Stretching zero-point energy of difluoroacetyl bromide

Consider the 6 bonds of difluoroacetyl bromide (SMILES O=C(Br)C(F)F), with the dihedral O–C–C–H near 115°, leaving out all other motion: 1 is C–F (1.348 Å, a = 2.08 Å⁻¹); 2 is C–C (1.547 Å, a = 1.91 Å⁻¹); 3 is C–O (1.179 Å, a = 2.28 Å⁻¹); 4 is C–Br (1.963 Å, a = 1.62 Å⁻¹); 5 is C–F (1.342 Å, a = 2.1 Å⁻¹); 6 is C–H (1.105 Å, a = 1.95 Å⁻¹). With Δrᵢ a bond's extension and aᵢ its Morse parameter, let xᵢ = aᵢΔrᵢ ∈ ℝ, pᵢ = −i∂/∂xᵢ and yᵢ = 1 − exp(−xᵢ). Wilson's kinetic matrix and B3LYP/def2-SVP force constants, rounded and without couplings under 0.4%, give symmetric matrices g and f. In cm⁻¹, H = p·gp + y·fy, with

p·gp = 9.92p₁² + 10.2p₂² + 12.8p₃² + 4.25p₄² + 10.1p₅² + 68.9p₆² − 3.7p₁p₂ − 4p₁p₅ − 3.8p₁p₆ − 7.1p₂p₃ − 3.1p₂p₄ − 3.6(p₂p₅ + p₂p₆) − 5.7p₃p₄ − 3.9p₅p₆,
y·fy = 37200y₁² + 26400y₂² + 75400y₃² + 21100y₄² + 37500y₅² + 34400y₆² + 5300y₁y₂ + 1900y₁y₄ + 9200y₁y₅ + 2700y₁y₆ + 5200y₂y₃ + 2200y₂y₄ + 4500y₂y₅ + 1100y₂y₆ + 13000y₃y₄ + 730y₃y₅ + 910y₄y₅ + 260y₄y₆ + 2600y₅y₆.

Bound its lowest eigenvalue E. All claims are about this model, not about experiment.

Bounds, including any figure marked "at least", are rounded outwards (lower ones down, upper ones up); within lower bounds, ε and d·η/2 are rounded up, and the bonds' energies down. The percentages below come from the printed numbers.

Uncoupled, each bond would be a Morse oscillator with energy √(gᵢᵢfᵢᵢ) − gᵢᵢ/4, in all 604.993 + 516.372 + 979.205 + 298.395 + 612.902 + 1522.307 = 4534.174. Since |2gᵢⱼpᵢpⱼ| ≤ ε(gᵢᵢpᵢ² + gⱼⱼpⱼ²) for ε = |gᵢⱼ|/√(gᵢᵢgⱼⱼ), and likewise for f, paying for the cross terms leaves the shares (0.543, 0.023, 0.302, 0.377, 0.548, 0.785) of the gᵢᵢ and (0.719, 0.718, 0.771, 0.734, 0.743, 0.901) of the fᵢᵢ. So E ≥ 378.22 + 66.62 + 473.08 + 157.12 + 391.31 + 1281.22 = 2747.57, and with one quantum in bond 2 the next level is at least 2880.47.

Completing a square with any vector field F(x) gives p·gp ≥ div F − F·g⁻¹F. Take F = N(y − η) for a matrix N with diagonal d, so that div F = Σdᵢ(1 − yᵢ), and put η = f⁻¹d/2. What remains is a quadratic form, and

E ≥ tr N − d·η/2 whenever f − Nᵀg⁻¹N ⪰ 0.

For N = diag(470.7, 241.6, 655.4, 155.6, 476.8, 1429.4) that matrix has the pivots 11800, 17600, 19400, 11000, 8670, 5.80, and E ≥ 3429.5 − 18.64. The choice N = √(gf) makes the matrix vanish. Its trace is half the sum of the harmonic frequencies 485.1, 918.2, 1185.7, 1255.3, 1954.8, 3075.2, which before their rounding is at least 4437.16. It has d = (591.61, 482.61, 965.21, 259.95, 600.27, 1537.50) and η = (0.00584, 0.00687, 0.00583, 0.00348, 0.00602, 0.0218), whose unrounded values give d·η/2 ≤ 25.20.

From above, take the product of exp(−bᵢ(1 − mᵢ)xᵢ + bᵢyᵢ), with b = (61.24, 50.87, 76.75, 70.46, 60.93, 22.34) and means ⟨y⟩ = m = (0.00597, 0.00749, 0.00585, 0.00437, 0.00616, 0.0218). Its energy is 2255.47 (kinetic) + 2255.83 (variances) + 25.98 (m·fm). Ritz's method multiplies it by polynomials in y. Each distance below is to the best opposite bound, 4411.96 or 4412.37, relative to the anharmonic correction 25.20.

method | bound | distance | time
N diagonal | ≥ 3410.86 | 3970% | 30 ms
N on bonds that meet (24 entries) | ≥ 4395.6 | 67% | 50 ms
N full (36 entries) | ≥ 4411.96 | 1.6% | 20 ms
degree 0 (1 function) | ≤ 4537.3 | 497% | 50 ms
degree 2 (28 functions) | ≤ 4425.8 | 55% | 50 ms
degree 4 (210 functions) | ≤ 4414.0 | 8.1% | 70 ms
degree 6 (924 functions) | ≤ 4412.56 | 2.4% | 80 ms
degree 8 (3003 functions) | ≤ 4412.37 | 1.6% | 200 ms

Temple's inequality cannot start, since 2880.47 is 1530 below the trial energy. So 4411.96 ≤ E ≤ 4412.37 for difluoroacetyl bromide, and the uncoupled value is too high by at least 120.

Forcing some entries of N to zero, and maximizing its trace again, shows what the 5 kinds of pair with the largest |NᵢⱼNⱼᵢ| are worth; the loss is the fall in the lower bound. Couplings are relative to the geometric mean of the diagonal, and the correlation of the y's is the Ritz state's.

pairs | bonds | in g | in f | correlation | loss
(2,3) | C–C, C–O | −0.311 | 0.058 | −0.176 | 190
(2,4) | C–C, C–Br | −0.235 | 0.047 | −0.174 | 120
(3,4) | C–O, C–Br | −0.386 | 0.163 | −0.245 | 160
(2,5) | C–C, C–F | −0.177 | 0.072 | −0.125 | 63
(1,2) | C–F, C–C | −0.184 | 0.085 | −0.136 | 58

For other masses, recalculate the full N, and the Ritz value at degree 8 with b and m adapted to the new g. A deuteron on bond 6 makes g₆₆ = 37.12 and 4005.85 ≤ E ≤ 4006.27.

Gaps and ratios use the printed bounds unless stated. Intermediate decimals and uncertified values are each rounded from full precision. The final lower bound is that of the full N, kept to eight decimals.